Three electrons in a triple well, in one dimension

Three electrons (ħ = m = 1) move in the continuum on the whole line, in the potential v(x) = −6 exp(−(x + 3)²/0.5625) − 6 exp(−x²/0.5625) − 6 exp(−(x − 3)²/0.5625). They have the softened Coulomb repulsion w(r) = 2/√(r² + 0.25). E is the lowest doublet, and E′ the lowest quartet.

Bounds, including those on v, orbital energies and Onsager's cost, are rounded outwards (lower ones down, upper ones up). Gaps come from the printed numbers.

Cutting the line at ±7 with Neumann conditions can only lower E, and v ≥ −0.001 outside. With one, two or three electrons out there, their repulsion dropped and the rest bounded as below, the energy is at least −7.719 − 0.001 = −7.720, −4.038 − 2 × 0.001 = −4.040 or −3 × 0.001 = −0.003. So a lower bound for |x| < 7 holds on the whole line, up to −7.720.

Inside the cuts, orbitals 1 to 5 have energies of at least −4.038, −4.027, −4.016, −1.088, −0.922. Dropping w gives E ≥ −2 × 4.038 − 4.027 = −12.103.

Onsager: w is positive definite, so the three electrons with countercharges 0.9, 0.8 and 0.9 at −3, 0 and 3 have energy ≥ 0, self-terms included. In place of their repulsion, v gains 0.9w(|x + 3|) + 0.8w(|x|) + 0.9w(|x − 3|), at a cost of ½(3 + 0.9² + 0.8² + 0.9²)w(0) + 1.44w(3) + 0.81w(6) ≤ 11.737. The new levels inside the cuts give E ≥ −2 × 0.223 − 0.215 − 11.737 = −12.398, worse than dropping w.

A preliminary trial state gives E ≤ −10.38. Bazley's inequality w ≥ P[P(w + c)⁻¹P]⁻¹P − c holds for any projection P and shift c > 0. If P keeps the orbital products with energy under the cutoff −10.38 + 3c, all others stay at or above −10.38, and a finite matrix gives the bound. Projected singly, the pairs in the orbitals (1,1,2), even or odd under exchange, would trade means for harmonic means:
pair | number | ⟨w⟩ | 1/⟨1/(w + 0.3)⟩ − 0.3
(1,1) even | 1 | 1.543 | 0.908
(1,2) odd | 1.5 | 1.181 − 0.670 ≈ 0.511 | 0.467
(1,2) even | 0.5 | 1.181 + 0.670 ≈ 1.851 | 1.163
First order is about −12.103 + 1.543 + 1.5 × 0.511 + 0.5 × 1.851 ≈ −8.868. The cutoff −9.48 keeps eight doublets and gives −10.418. The best trial state's main configurations in the first eight orbitals have these uncertified weights.
orbitals | energy | in that matrix's lowest state | in the best trial state
(1,1,2) | −2 × 4.038 − 4.027 = −12.103 | 0.3814 | 0.3822
(2,3,3) | −4.027 − 2 × 4.016 = −12.059 | 0.3683 | 0.3654
(1,2,3) | −4.038 − 4.027 − 4.016 = −12.081 | 0.2503 | 0.2496
(1,2,5) | −4.038 − 4.027 − 0.922 = −8.987 | left out | 0.0008
(2,3,5) | −4.027 − 4.016 − 0.922 = −8.965 | left out | 0.0006
(1,1,4) | −2 × 4.038 − 1.088 = −9.164 | left out | 0.0004
(3,3,4) | −2 × 4.016 − 1.088 = −9.120 | left out | 0.0003
all others | – | under 0.0005 | 0.0007

Rayleigh–Ritz with walls at ±7 gives upper bounds, and gaps are relative to w's effect, 1.71.
c | cutoff | Neumann states | lower | upper | gap | time
0.3 | −9.48 | 8 | −10.418 | −10.380 | 2.2% | 30 ms
1 | −7.38 | 62 | −10.3910 | −10.3895 | 0.088% | 40 ms
2 | −4.38 | 191 | −10.390142 | −10.390069 | 0.0043% | 60 ms
3 | −1.38 | 474 | −10.3901024 | −10.3900943 | 0.00047% | 0.19 s
So −10.3901024 ≤ E ≤ −10.3900943. The trial state has ⟨Σw⟩ ≈ 1.68 and largest natural occupations 1.017, 1.000, 0.983, under 0.001, with 1.00, 1.00 and 1.00 electrons nearest to x = −3, 0 and 3.

The same method encloses the other state.
state | bound without w (inside the cuts) | main orbitals and weight | lower | upper | minus E
lowest quartet | −12.081 | (1,2,3), over 99% | −10.3899626 | −10.3899546 | [0.0001317, 0.0001478]

Other repulsions give:
w | E | E′ − E
0.2/√(r² + 0.25) | [−11.91097, −11.91095] | [0.00167, 0.00170]
0.5/√(r² + 0.25) | [−11.65571, −11.65570] | [0.00069, 0.00071]
1/√(r² + 0.25) | [−11.23253, −11.23251] | [0.00032, 0.00036]
3/√(r² + 0.25) | [−9.55218, −9.55216] | [0.00006, 0.00009]